Ground-state energy in 12 dimensions of matter with the exponential repulsion exp(−15r)

Identical classical particles lie in 12 dimensions at mean density 1, with the pair energy v(r) = exp(−15r). Bound e₀, the infimum of the energy per particle e over all periodic configurations, with any cell and any number of particles in it.

Bounds are rounded outwards (lower ones down, upper ones up). Gaps come from the printed bounds.

The potential is a mixture of Gaussians, v = ∫ exp(−τr²) dμ with dμ = 7.5 exp(−56.25/τ) dτ/√(πτ³). Each is positive and has a positive transform, so it contributes at least the larger of 0 and [(π/τ)⁶ − 1]/2. So split v at τ = π into the narrow part s and the wide part w, with ŵ(k) = ∫₀^π (π/τ)⁶ exp(−π²k²/τ) dμ. Poisson summation gives
e = b + ½ Σ n s(r) + ½ Σ m ŵ(k),
where n is the mean number of partners at distance r, m ≥ 0 is the Bragg intensity at |k| > 0 (1 for each reciprocal vector of a lattice), and transforms use exp(−2πik·x). Both sums are nonnegative, as in Onsager's argument, so e₀ ≥ b = [ŵ(0) − w(0)]/2 ≈ (0.00000000313 − 0.000000002175)/2, which rounds down to 0.000000000477.

Crystals, with both sums taken over all shells and their tails bounded:
crystal | first two r (n) | ½ Σ n s | first two k (m) | ½ Σ m ŵ | e, at most
Coxeter–Todd | 1.52 (756), 1.861 (4032) | 0.00000004815 | 1.52 (756), 1.861 (4032) | 0.00000000061 | 0.0000000493
D₁₂⁺ | 1.414 (264), 1.732 (2048) | 0.00000008544 | 1.414 (264), 1.732 (2048) | 0.00000000069 | 0.0000000867
D₁₂ | 1.335 (264), 1.888 (7944) | 0.00000026631 | 1.059 (24), 1.498 (264) | 0.00000000124 | 0.0000002681
D₁₂* | 1.059 (24), 1.498 (264) | 0.0000015291 | 1.335 (264), 1.888 (7944) | 0.0000000012 | 0.0000015308
ℤ¹² | 1 (24), 1.414 (264) | 0.0000037542 | 1 (24), 1.414 (264) | 0.0000000020 | 0.0000037567

The sums can't both be small. For any radial Schwartz function g, Σ n g(r) − Σ m ĝ(k) = ĝ(0) − g(0), so g ≤ s and ĝ ≥ −ŵ give Cohn and Kumar's bound e₀ ≥ b + [ĝ(0) − g(0)]/2. One shell, the same in r and k, satisfies this identity for every cubic in x = πr² times e⁻ˣ if x² − 12x + 28 = 0 and n = m = eˣ/((1/3)x − 1). The larger root is x = 8.828, so r = 1.6764 and n = 3513. A cubic can thus gain at most (3513/2)(1.147×10⁻¹¹ + 2.729×10⁻¹³), which rounds up to 2.07×10⁻⁸. With x = πr² and y = πk², the transform takes x, x², x³ times e⁻ˣ to 6 − y, 42 − 14y + y², 336 − 168y + 24y² − y³ times e⁻ʸ. So
g = (4.35×10⁻⁸ + (3.99×10⁻⁹)x + (4.08×10⁻⁹)x² − (4.66×10⁻¹⁰)x³) e⁻ˣ has
ĝ = (8.2224×10⁻⁸ + (1.7178×10⁻⁸)y − (7.104×10⁻⁹)y² + (4.66×10⁻¹⁰)y³) e⁻ʸ.
Interval arithmetic proves both inequalities for this pair, which gains 1.9362×10⁻⁸: e₀ ≥ 0.000000019.

Optimized polynomials, verified in the same way. Gaps are relative to the upper bound. The shells (uncertified) are the first with a weight over 0.001 in the relaxed optimum, the cheapest n, m ≥ 0 that obey Poisson's formula to that degree. No configuration need have them.
degree | r (n) | k (m) | lower bound | gap | seconds
3 | 1.676 (3513) | 1.676 (3513) | 0.0000000210 | 57% | 0.06
7 | 1.611 (1930), 2.229 (6.98×10⁴) | 1.611 (1930), 2.229 (6.98×10⁴) | 0.0000000308 | 38% | 0.09
11 | 1.595 (1646), 2.153 (3.92×10⁴) | 1.595 (1646), 2.153 (3.92×10⁴) | 0.0000000338 | 31% | 0.1
19 | 1.589 (1551), 2.123 (3.07×10⁴) | 1.589 (1551), 2.123 (3.07×10⁴) | 0.0000000349 | 29% | 0.1
31 | 1.588 (1540), 2.119 (29670) | 1.588 (1540), 2.119 (29670) | 0.0000000350 | 29% | 0.3
So 0.0000000350 ≤ e₀ ≤ 0.0000000493.

On the Coxeter–Todd crystal, the slack n (s − g)/2 or m (ŵ + ĝ)/2 of the last g is shared as 33.5% at r = 1.52, 30.3% at r = 1.861, 0.4% at r = 2.149, 10.9% at k = 1.52, 19.2% at k = 1.861, 0.3% at k = 2.149 and 5.4% farther out.

With the g of degree 31, Σ n (s − g) is at most twice the gap of 1.43×10⁻⁸ in any configuration at least as good as the best crystal here. For r ≤ 1.25, s − g ≥ 5.5×10⁻⁹, so a particle averages at most 5.2 partners there, where an ideal gas has 19.